Making a bootstrap see the offset charge of a circuit of four Josephson junctions on three islands

Superconducting islands 1, 2 and 3 and the ground, 0, are joined by the junctions 1–0, 1–2 (flux phase π), 2–0 and 3–0. A junction of the default area, 1, has capacitance C and Josephson energy 1, in units of e²/2C. A further capacitance C joins each of 1–2 and 2–3. H = 4(n − g)ᵀc⁻¹(n − g) + V, where c is the capacitance matrix in units of C, nⱼ = −i ∂/∂φⱼ counts Cooper pairs, with no cut-off, the offset charges are g = (0.2, 0.5, 0.5), and
  V = −cos φ₁ − cos φ₂ − cos φ₃ + cos(φ₁ − φ₂).
Bound the ground energy E₀.

Bounds, including those on the charging energy, ε and the shift, are rounded outwards (lower ones down, upper ones up). Gaps and percentages come from the printed numbers.

Here c = [3, −2, 0; −2, 4, −1; 0, −1, 2], so the charging energy at g = 0 is (28n₁² + 32n₁n₂ + 16n₁n₃ + 24n₂² + 24n₂n₃ + 32n₃²)/13. With the offsets it is (700n₁² + 800n₁n₂ + 400n₁n₃ + 600n₂² + 600n₂n₃ + 800n₃² − 880n₁ − 1060n₂ − 1180n₃ + 648)/325. With uⱼ = exp(iφⱼ), n − g has the same commutators as n, so squares alone can't prove more than the ground energy at g = 0. But charges are integers, which makes each of these products P nonnegative:
  n₁(n₁ − 1), n₂(n₂ − 1), n₃(n₃ − 1), (n₁ + n₂)(n₁ + n₂ − 1), (n₁ + n₃)(n₁ + n₃ − 1), (n₂ + n₃ − 1)(n₂ + n₃ − 2), (n₁ − n₃)(n₁ − n₃ + 1), (n₁ − n₂)(n₁ − n₂ + 1), (n₂ − n₃)(n₂ − n₃ − 1), (n₁ + n₂ + n₃ − 1)(n₁ + n₂ + n₃ − 2)

Subtracting
  0.1n₁(n₁ − 1) + 0.3n₂(n₂ − 1) + 1.3n₃(n₃ − 1) + 0.1(n₁ + n₂)(n₁ + n₂ − 1)
leaves the charging energy (1270n₁² + 1470n₁n₂ + 800n₁n₃ + 940n₂² + 1200n₂n₃ + 755n₃² − 1630n₁ − 1860n₂ − 1515n₃ + 1296)/650, which is at least 0.4356 for all real n. Its offset can only raise the energy, so E₀ ≥ 0.4356 + min ε, where ε is the local energy of any exp F under (254n₁² + 294n₁n₂ + 160n₁n₃ + 188n₂² + 240n₂n₃ + 151n₃²)/130 + V. Take
  F = 0.3 cos φ₁ + 0.37 cos φ₂ + 0.41 cos φ₃ − 0.37 cos(φ₁ − φ₂)
  ∂₁F = −0.3 sin φ₁ + 0.37 sin(φ₁ − φ₂)
  ∂₂F = −0.37 sin φ₂ − 0.37 sin(φ₁ − φ₂)
  ∂₃F = −0.41 sin φ₃
  ε = (−942415 − 963742 cos φ₁ − 971260 cos φ₂ − 1361800 cos φ₃ + 228600 cos 2φ₁ + 326340 cos(φ₁ + φ₂) + 196800 cos(φ₁ + φ₃) − 196800 cos(φ₁ − φ₃) + 1178460 cos(φ₁ − φ₂) + 257372 cos 2φ₂ + 364080 cos(φ₂ + φ₃) − 364080 cos(φ₂ − φ₃) + 253831 cos 2φ₃ − 237540 cos(2φ₁ − φ₂) + 121360 cos(φ₁ − φ₂ + φ₃) − 121360 cos(φ₁ − φ₂ − φ₃) − 112258 cos(φ₁ − 2φ₂) + 202612 cos(2φ₁ − 2φ₂))/2600000
A sum of squares proves ε ≥ −1.3, so E₀ ≥ −0.8644. On the charge states (0, 0, 0), (0, 0, 1), (0, 1, 0), (0, 1, 1), (1, 0, 0), (1, 0, 1),
  H = [648/325, −0.5, −0.5, 0, −0.5, 0; −0.5, 268/325, 0, −0.5, 0, −0.5; −0.5, 0, 188/325, −0.5, 0.5, 0; 0, −0.5, −0.5, 408/325, 0, 0.5; −0.5, 0, 0.5, 0, 1.44, −0.5; 0, −0.5, 0, 0.5, −0.5, 488/325],
and the vector (0.28, 0.44, 1, 0.62, −0.3, −0.16) gives E₀ ≤ −0.02.

Level L imposes ⟨O†O⟩ ≥ 0 on products of up to L of V's exponentials, or up to L − 1 and one charge, and ⟨O†PO⟩ ≥ 0 on products of up to L − 1. The duals are checked exactly. The gap is the distance to the best upper bound, relative to the shift E₀(g) − E₀(0) ≈ 0.385.

L | free moments | lower bound without P | with P | gap | seconds
1 | 38 | −0.98 | −0.78 | 1.3 | 0.05
2 | 340 | −0.6872 | −0.3280 | 0.094 | 7

A trial state with all |nⱼ| ≤ 9 gives E₀ ≤ −0.292. At g = 0, the last bound without P and a similar trial state put E₀(0) in [−0.6872, −0.6769], so the shift lies in [0.3489, 0.3952]. At level 2 the heaviest term with P is about 1.2 O†PO, with P = n₃(n₃ − 1) and O ≈ 1 − 0.1u₂ − 0.1u₃ − 0.1u₃⁻¹ + 0.1u₂⁻¹ + 0.1u₁⁻¹, rounded to tenths and without any smaller terms.

kept at level 2 (selected cases) | lower bound | part of the full gain
no P | −0.6872 | 0%
only ⟨P⟩ ≥ 0 | −0.4945 | 53.6%
only single islands' P | −0.3755 | 86.8%
only P = n₁(n₁ − 1) | −0.6508 | 10.1%
only P = n₂(n₂ − 1) | −0.5804 | 29.7%
only P = n₃(n₃ − 1) | −0.4700 | 60.5%
only P = (n₁ + n₂)(n₁ + n₂ − 1) | −0.5963 | 25.3%
only P = (n₁ + n₃)(n₁ + n₃ − 1) | −0.6531 | 9.5%
only P = (n₂ + n₃ − 1)(n₂ + n₃ − 2) | −0.6872 | 0%
only P = (n₁ + n₂ + n₃ − 1)(n₁ + n₂ + n₃ − 2) | −0.6591 | 7.8%
everything | −0.3280 | 100%

The last optimum without P has ⟨n⟩ = g, and its least ⟨P⟩ is ⟨n₃(n₃ − 1)⟩ = −0.17, which no integer charge allows.

As the first offset varies:

g₁ | E₀, from level 2 and a trial state
0 | [−0.333, −0.293]
0.1 | [−0.334, −0.294]
0.3 | [−0.313, −0.281]
0.4 | [−0.295, −0.264]